Three electrons on a sphere

Three electrons move on a continuous sphere of radius R = 0.5 bohr. In units of R and ħ²/mR², and with angular momenta l, H = Σ½lᵢ² + ΣV over three pairs, with V = 0.5/r along the chord r. E is the lowest level of symmetry ²Sᵉ.

Bounds are rounded outwards (lower ones down, upper ones up). Gaps come from the printed numbers.

Shells l = 0, 1, 2, 3, … have energies 0, 1, 3, 6, … This symmetry first occurs in the configuration sp², and has 1, 1, 1, 2, 1, 1, 1, … multiplets at kinetic energies 2, 5, 6, 10, 12, 15, 16, … So r ≤ 2 gives E ≥ 2 + 3 × 0.25 = 2.75.

In Legendre polynomials 1/r = ΣPₖ and r = 4/3 − (4/5)P₁ − (4/21)P₂ − … By exchange symmetry and angular momentum J, that state and the first of some other symmetries have these numbers of pairs.
pair | J | ⟨1/r⟩ = ⟨P₀⟩ + ⟨P₁⟩ + … | ⟨r⟩ | ²Sᵉ | ⁴Pᵉ | ²Pᵉ | ²Dᵉ
sp, antisymmetric | 1 | 1 − 1/3 = 2/3 | 8/5 | 3/2 | 2 | 1/2 | 3/2
sp, symmetric | 1 | 1 + 1/3 = 4/3 | 16/15 | 1/2 | 0 | 3/2 | 1/2
p², antisymmetric | 1 | 1 + 0 − 1/5 = 4/5 | 48/35 | 0 | 1 | 1 | 0
p², symmetric | 0 | 1 + 0 + 2/5 = 7/5 | 44/35 | 1 | 0 | 0 | 0
p², symmetric | 2 | 1 + 0 + 1/25 = 26/25 | 232/175 | 0 | 0 | 0 | 1
For ²Sᵉ, first order is 2 + 0.5 × (1.0000 + 0.6667 + 1.4000), so E ≤ 3.534. Bazley's V ≥ Π(ΠV⁻¹Π)⁻¹Π, with Π projecting on this configuration, puts 1/⟨r⟩ for ⟨1/r⟩, giving 2 + 0.5 × (0.9375 + 0.4688 + 0.7955) ≈ 3.101. The untouched levels start at 5, so E ≥ 3.100.

Projecting V + c on all products under a kinetic cut leaves the others above cut − 3c. For example 1/(V + 13.8) ≈ 0.0700 − 0.00219P₁ − 0.00201P₂ − 0.00186P₃ − … Against Rayleigh–Ritz there, relative to the Coulomb shift 1.47:
cut | multiplets | c | lower | upper | gap | time
10 | 3 | 2.1 | 3.384 | 3.490 | 7.2% | 30 ms
16 | 7 | 4.1 | 3.414 | 3.474 | 4.1% | 0.097 s
26 | 15 | 7.5 | 3.430 | 3.469 | 2.7% | 0.44 s
45 | 33 | 13.8 | 3.442 | 3.466 | 1.6% | 3.1 s
At the last cut c = 0 would give 3.403. Altogether 3.442 ≤ E ≤ 3.466. In the trial state's main configurations, the projected (and trial) state has weight 0.990 (0.988) in sp² and 0.008 (0.009) in sd², and its pairs average P₁ ≈ −0.138 (−0.139), P₂ ≈ 0.116 (0.113) and P₃ ≈ −0.025 (−0.027).

The same method encloses those other symmetries' lowest levels.
symmetry | first in | first order | lowest level | against E
⁴Pᵉ | sp² | 2 + 0.5 × (1.3333 + 0.8000) ≈ 3.067 | [3.05856, 3.05872] | 0.38328 to 0.40744 below
²Pᵉ | sp² | 2 + 0.5 × (0.3333 + 2.0000 + 0.8000) ≈ 3.567 | [3.463, 3.484] | order undecided
²Dᵉ | sp² | 2 + 0.5 × (1.0000 + 0.6667 + 1.0400) ≈ 3.353 | [3.264, 3.277] | 0.165 to 0.202 below